Cutting an acyclic C₁₃H₁₅ non-Kekulé triradical into fragments: lower bounds in the extended Hubbard model

The molecule is C₁₃H₁₅, with the SMILES [CH2]C(=C)C(C(C=C)=CC=C)=C([CH2])[CH2]. Its 13 carbons, numbered in that order, have one π orbital each, and the 12 bonds are 1–2–3, 4–5–6–7, 8–9–10, 11–12, 2–4, 4–11, 5–8 and 11–13. The Hamiltonian is H = −t Σ hᵢⱼ + U Σ nᵢ↑nᵢ↓ + V Σ (nᵢ − 1)(nⱼ − 1), where hᵢⱼ = Σσ (c†ᵢσ cⱼσ + h.c.) hops along a bond. Here t = 1, U = 12 and V = 1 on the bonds, so energies are in units of t.

We bound E₀, the lowest energy of this finite lattice model with 13 π electrons, using interacting pieces of at most six atoms.

Bounds are rounded outwards (lower ones down, upper ones up). Gaps and percentages come from the printed numbers.

From above, the best determinant found, with Sᶻ = 3/2, gives −2.157 and a matrix-product state of bond dimension 200 gives E₀ ≤ −2.856, with a hopping energy of −5.53. For a lower bound, put xᵢ = nᵢ − 1 and qᵢ = xᵢ²/2. Since Σxᵢ = 0, the on-site terms equal 12Σqᵢ. If H is cut into pieces, E₀ is at least the sum of their lowest eigenvalues, each taken over all electron numbers N and spins S (Anderson's bound).

Start with the stars (an atom and its neighbours). A piece that lies inside a larger one is dropped. Each term is shared equally among those of the seven pieces that contain it. Like pieces share a row.

piece | how many | N, S | energy ≥
−(h₁₂ + h₂₃) − (1/2)h₂₄ + 12(q₁ + q₃) + 6q₂ + 3q₄ + x₁x₂ + x₂x₃ + (1/2)x₂x₄ | 2 | 4, 1 | −0.79450
−(1/2)(h₂₄ + h₄₅ + h₄,₁₁) + 6(q₂ + q₁₁) + 3(q₄ + q₅) + (1/2)(x₂x₄ + x₄x₅ + x₄x₁₁) | 1 | 4, 1 | −0.54589
−(1/2)(h₄₅ + h₅₆ + h₅₈) + 3(q₄ + q₅) + 6q₆ + 4q₈ + (1/2)(x₄x₅ + x₅x₆ + x₅x₈) | 1 | 4, 1 | −0.58616
−(1/2)h₅₆ − h₆₇ + 3q₅ + 6q₆ + 12q₇ + (1/2)x₅x₆ + x₆x₇ | 1 | 3, 1/2 | −0.55523
−(1/2)(h₅₈ + h₈₉) + 3q₅ + 4q₈ + 6q₉ + (1/2)(x₅x₈ + x₈x₉) | 1 | 3, 1/2 | −0.39047
−(1/2)h₈₉ − h₉,₁₀ + 4q₈ + 6q₉ + 12q₁₀ + (1/2)x₈x₉ + x₉x₁₀ | 1 | 3, 1/2 | −0.54415

So E₀ ≥ −2×0.79450 − 0.54589 − 0.58616 − 0.55523 − 0.39047 − 0.54415 = −4.21090. The pieces' ground states disagree: ⟨h₅₈⟩ is 0.71 in {4, 5, 6, 8} but 0.96 in {5, 8, 9} (the symmetry-averaged trial state has 0.49), and ⟨q₅⟩ is 0.013 in {5, 6, 7} but 0.075 in {4, 5, 6, 8} (the trial state has 0.027). Moving a little of a term to the piece where it contributes the higher energy raises the sum.

The next table tunes the shares, then adds a free-electron piece that spans the whole graph (its minimum is −Σ|one-electron levels|), and then lets overlapping pieces trade terms Sᵢ·Sⱼ, xᵢxⱼ and longer hops that cancel in the sum.

pieces | how many | atoms in each | equal | tuned | free piece | trades | gap/hopping energy | seconds
bonds | 12 | 2 | −8.428 | −7.805 | −7.754 | −7.754 | 89% | 1.3
stars | 7 | 3–4 | −4.211 | −3.141 | −3.141 | −3.112 | 4.6% | 3.7
connected triples | 15 | 3 | −4.907 | −4.000 | −4.000 | −3.970 | 20% | 5.2
connected sets of four | 21 | 4 | −5.036 | −3.114 | −3.114 | −3.069 | 3.9% | 23
bonds with all their neighbours | 6 | 4–6 | −4.277 | −3.018 | −3.018 | −2.980 | 2.2% | 22

For the bonds with all their neighbours, the three steps remove 89%, 0% and 3% of the equal shares' gap.

Here is a whole certificate on the bonds with all their neighbours, with the shares from the column “tuned” rounded. Copies are images under the symmetries of H. A piece's slack is its mean in the symmetry-averaged trial state less its bound.

piece | copies | N, S | energy ≥ | slack
−(h₁₂ + h₂₃) − 0.88h₂₄ − 0.18h₄₅ − 0.08h₄,₁₁ + 12(q₁ + q₃) + 11.87q₂ + 4.95q₄ + 0.1q₁₁ + x₁x₂ + x₂x₃ − 0.78x₂x₄ + 0.38x₄x₅ + 1.39x₄x₁₁ | 2 | 5, 1/2 or 7, 1/2 | −0.752 | 0.032
−0.04(h₂₄ + h₄,₁₁) − 0.19h₄₅ − 0.06h₅₆ − 0.13h₅₈ + 0.03(q₂ + q₁₁) + 1.95q₄ + 2.44q₅ + 0.07q₆ + 0.19q₈ + 0.39(x₂x₄ + x₄x₁₁) + 0.16x₄x₅ + 0.54x₅x₆ − 0.05x₅x₈ | 1 | 5, 1/2 or 7, 1/2 | −0.114 | 0.022
−0.22h₄₅ − 0.82h₅₆ − 0.26h₅₈ − h₆₇ − 0.03q₄ + 5.66q₅ + 11.75q₆ + 12q₇ + 0.72q₈ + 0.34(x₄x₅ + x₅x₈) − 0.15x₅x₆ + x₆x₇ | 1 | 5, 1/2 | −0.610 | 0.027
−0.23h₄₅ − 0.12h₅₆ − 0.37h₅₈ − 0.04h₈₉ + 0.18(q₄ + q₆) + 4q₅ + 4.24q₈ + 0.04q₉ − 0.26x₄x₅ + 0.61x₅x₆ − 0.04x₅x₈ + 1.57x₈x₉ | 1 | 5, 1/2 | −0.192 | 0.028
−0.24h₅₈ − 0.96h₈₉ − h₉,₁₀ − 0.1q₅ + 6.85q₈ + 11.96q₉ + 12q₁₀ + 0.75x₅x₈ − 0.57x₈x₉ + x₉x₁₀ | 1 | 3, 1/2 or 5, 1/2 | −0.602 | 0.024

So E₀ ≥ −2×0.752 − 0.114 − 0.610 − 0.192 − 0.602 = −3.022. The slacks of all copies add up to 0.165, which is this certificate's gap up to rounding, and 39% of that lies in the piece on {1, 2, 3, 4, 5, 11} and its image. The best entry in the table of all the cuts gives −2.980 ≤ E₀ ≤ −2.856.